Bounds without integrals for a particle on the 4-sphere

(a) A particle on the unit 4-sphere has H = −∇² + V with V = cos²θ + 4 cos³θ (ħ²/2m = 1), where θ is the angle from a pole. E₀ is its lowest energy. Enclose E₀ between the extremes of local energies.
(b) As in (a), with V = 10 cos²θ + 4 cos³θ.

Bounds are rounded outwards (lower ones down, upper ones up). Gaps and percentages come from the rounded numbers as printed.

(a) The ground state has no node, so work among functions of θ alone. Here ∇²ψ = ψ″ + 3ψ′ cot θ, with weight sin³θ. With c = cos θ ∈ [−1, 1], V = 4c³ + c².

The positive function φ = exp(−∫W dθ) has the local energy U = Hφ/φ = V + div W − W², where div W = W′ + 3W cot θ. Barta's inequality gives E₀ ≥ inf U. If φ has finite energy, its energy is an average of U, so E₀ ≤ sup U too.

With W = (bc² + a) sin θ, U = b²c⁶ + (2ab − b²)c⁴ + (6b + 4)c³ + (a² − 2ab + 1)c² + (4a − 2b)c − a², and inf U is largest near a = −0.228 and b = −0.509. For W = (−c²/2 − 1/4) sin θ,
  div W = −3c³ and W² = −c⁶/4 + 3c²/16 + 1/16
  U = c⁶/4 + c³ + 13c²/16 − 1/16
  U + 1/16 = c⁶/4 + c³ + 13c²/16 = c²(c + 1)²[(1/4)(c − 1)² + 1/2] + c²/16 ≥ 0
so E₀ ≥ −1/16 > −0.07.

The same form can make sup U small instead. For W = (−c²/2 − 1/2) sin θ,
  div W = −3c³ − c and W² = −c⁶/4 − c⁴/4 + c²/4 + 1/4
  U = c⁶/4 + c⁴/4 + c³ + 3c²/4 − c − 1/4
  1 − U = −c⁶/4 − c⁴/4 − c³ − 3c²/4 + c + 5/4 = (c + 1)(1 − c)[(1/5)(c + 5/2)² + c⁴/4 + 3c²/10] ≥ 0
so E₀ ≤ 1. Here φ is smooth and bounded.

So −0.07 ≤ E₀ ≤ 1.00, a gap of 35% of the zero-point energy (3.06). Numerically (uncertified) E₀ ≈ 0.057. On the same scale the lower bound misses it by 4.2%, and the upper by 31%.

(b) With c = cos θ ∈ [−1, 1], V = 4c³ + 10c².

With W = ac sin θ, U = a²c⁴ + 4c³ + (−a² + 5a + 10)c² − a, and inf U is largest near a = −1.20. For W = −(6c/5) sin θ,
  div W = 6/5 − 6c² and W² = 36c²/25 − 36c⁴/25
  U = 36c⁴/25 + 4c³ + 64c²/25 + 6/5
  U − 6/5 = 36c⁴/25 + 4c³ + 64c²/25 = c²(c + 1)(36c/25 + 64/25) ≥ 0
so E₀ ≥ 6/5 = 1.2.

The same form can make sup U small instead. For W = −3c sin θ,
  div W = 3 − 15c² and W² = 9c² − 9c⁴
  U = 9c⁴ + 4c³ − 14c² + 3
  3 − U = −9c⁴ − 4c³ + 14c² = c²(1 − c)(9c + 13) + c² ≥ 0
so E₀ ≤ 3. Here φ is smooth and bounded.

With W = (kc² + bc + a) sin θ, U = k²c⁶ + 2bkc⁵ + (2ak + b² − k²)c⁴ + (2ab − 2bk + 6k + 4)c³ + (a² − 2ak − b² + 5b + 10)c² + (−2ab + 4a − 2k)c − a² − b, and inf U is largest near a = −0.138, b = −1.59 and k = −0.482. For W = (−9c²/20 − 8c/5 − 11/80) sin θ,
  div W = −27c³/10 − 8c² + 7c/20 + 8/5 and W² = −81c⁶/400 − 36c⁵/25 − 397c⁴/160 + c³ + 3411c²/1280 + 11c/25 + 121/6400
  U = 81c⁶/400 + 36c⁵/25 + 397c⁴/160 + 3c³/10 − 851c²/1280 − 9c/100 + 10119/6400
  U − 38/25 = (c + 1/2)²[(c − 1/3)²[(c + 1)(81c/400 + 117/100) + 1467/1760] + (289/3520)(c − 2/17)²] + (1/64)(c − 21/50)² + 3/1250 ≥ 0
so E₀ ≥ 38/25 = 1.52.

The same form can make sup U small instead. For W = (−2c²/3 − 2c − 1/3) sin θ,
  div W = −4c³ − 10c² + 2 and W² = −4c⁶/9 − 8c⁵/3 − 4c⁴ + 4c³/3 + 13c²/3 + 4c/3 + 1/9
  U = 4c⁶/9 + 8c⁵/3 + 4c⁴ − 4c³/3 − 13c²/3 − 4c/3 + 17/9
  2 − U = (4/9)(c + 1)(1 − c)(c² + 3c + 1/2)² ≥ 0
so E₀ ≤ 2. Here φ is smooth and bounded.

So 1.52 ≤ E₀ ≤ 2.00, a gap of 30% of the zero-point energy. Numerically (uncertified) E₀ ≈ 1.597. On the same scale the lower bounds 1.20 and 1.52 miss it by 25% and 4.8%, and the upper bounds 3.00 and 2.00 by 88% and 25%.